Making a bootstrap see the offset charge of a loop of three Josephson junctions

Superconducting islands 1 and 2 and the ground, 0, are joined by the junctions 1–0, 1–2 (area 2) and 2–0. A junction of the default area, 1, has capacitance C and Josephson energy 0.5, in units of e²/2C. H = 4(n − g)ᵀc⁻¹(n − g) + V, where c is the capacitance matrix in units of C, nⱼ = −i ∂/∂φⱼ counts Cooper pairs, with no cut-off, the offset charges are g = (0.25, 0.75), and
  V = −0.5 cos φ₁ − 0.5 cos φ₂ − cos(φ₁ − φ₂).
Bound the ground energy E₀.

Bounds, including those on ε and the shift, are rounded outwards (lower ones down, upper ones up). Gaps and percentages come from the printed numbers.

Here c = [3, −2; −2, 3], so the charging energy at g = 0 is 2.4n₁² + 3.2n₁n₂ + 2.4n₂². With the offsets it is 2.4n₁² + 3.2n₁n₂ + 2.4n₂² − 3.6n₁ − 4.4n₂ + 2.1. With uⱼ = exp(iφⱼ), n − g has the same commutators as n, so squares alone can't prove more than the ground energy at g = 0. But charges are integers, which makes each of these products P nonnegative:
  n₁(n₁ − 1), n₂(n₂ − 1), (n₁ + n₂ − 1)(n₁ + n₂ − 2), (n₁ − n₂)(n₁ − n₂ + 1)

The bound that ignores the offset is min ε, where ε is the local energy of any exp F at g = 0. Take
  F = 0.18 cos φ₁ + 0.18 cos φ₂ + 0.42 cos(φ₁ − φ₂)
  ∂₁F = −0.18 sin φ₁ − 0.42 sin(φ₁ − φ₂)
  ∂₂F = −0.18 sin φ₂ + 0.42 sin(φ₁ − φ₂)
  ε = −0.21888 − 0.12848 cos φ₁ − 0.12848 cos φ₂ + 0.03888 cos 2φ₁ + 0.05184 cos(φ₁ + φ₂) − 0.37984 cos(φ₁ − φ₂) + 0.03888 cos 2φ₂ + 0.06048 cos(2φ₁ − φ₂) + 0.06048 cos(φ₁ − 2φ₂) + 0.14112 cos(2φ₁ − 2φ₂)
A sum of squares proves ε ≥ −0.64, so E₀ ≥ −0.64. On the charge states (−1, 2), (0, 0), (0, 1), (1, 0), (1, 1),
  H = [2.5, 0, −0.5, 0, 0; 0, 2.1, −0.25, −0.25, 0; −0.5, −0.25, 0.1, −0.5, −0.25; 0, −0.25, −0.5, 0.9, −0.25; 0, 0, −0.25, −0.25, 2.1],
and the vector (0.18, 0.15, 1, 0.48, 0.15) gives E₀ ≤ −0.305.

Level L imposes ⟨O†O⟩ ≥ 0 on products of up to L of V's exponentials, or up to L − 1 and one charge, and ⟨O†PO⟩ ≥ 0 on products of up to L − 1. The duals are checked exactly. The gap is the distance to the best upper bound, relative to the shift E₀(g) − E₀(0) ≈ 0.0383.

L | free moments | lower bound without P | with P | gap | seconds
1 | 20 | −0.648 | −0.646 | 6.4 | 0.03
2 | 98 | −0.45218 | −0.41809 | 0.48 | 0.4
3 | 248 | −0.4394 | −0.40069 | 0.023 | 10

A trial state with all |nⱼ| ≤ 15 gives E₀ ≤ −0.39980. At g = 0, the last bound without P and a similar trial state put E₀(0) in [−0.4394, −0.43812], so the shift lies in [0.03743, 0.03960]. At level 2 the heaviest term with P is about 0.33 O†PO, with P = n₁(n₁ − 1) and O ≈ 1 + 0.1u₂ − 0.3u₂⁻¹ − 0.1u₁u₂⁻¹ − 0.2u₁⁻¹u₂, rounded to tenths and without any smaller terms.

kept at level 2 (selected cases) | lower bound | part of the full gain
no P | −0.45218 | 0%
only ⟨P⟩ ≥ 0 | −0.45214 | 0.1%
only single islands' P | −0.41809 | 100%
only P = n₁(n₁ − 1) | −0.42179 | 89.1%
only P = n₂(n₂ − 1) | −0.42179 | 89.1%
only P = (n₁ + n₂ − 1)(n₁ + n₂ − 2) | −0.45218 | 0%
everything | −0.41809 | 100%

The last optimum without P has ⟨n⟩ = g, and its least ⟨P⟩ is ⟨n₂(n₂ − 1)⟩ = −0.0073, which no integer charge allows.

As the first offset varies, with the products P shifted to follow it:

g₁ | E₀, from level 2 and a trial state
0 | [−0.363, −0.340]
0.2 | [−0.422, −0.402]
0.4 | [−0.369, −0.349]
0.6 | [−0.246, −0.228]
0.8 | [−0.241, −0.216]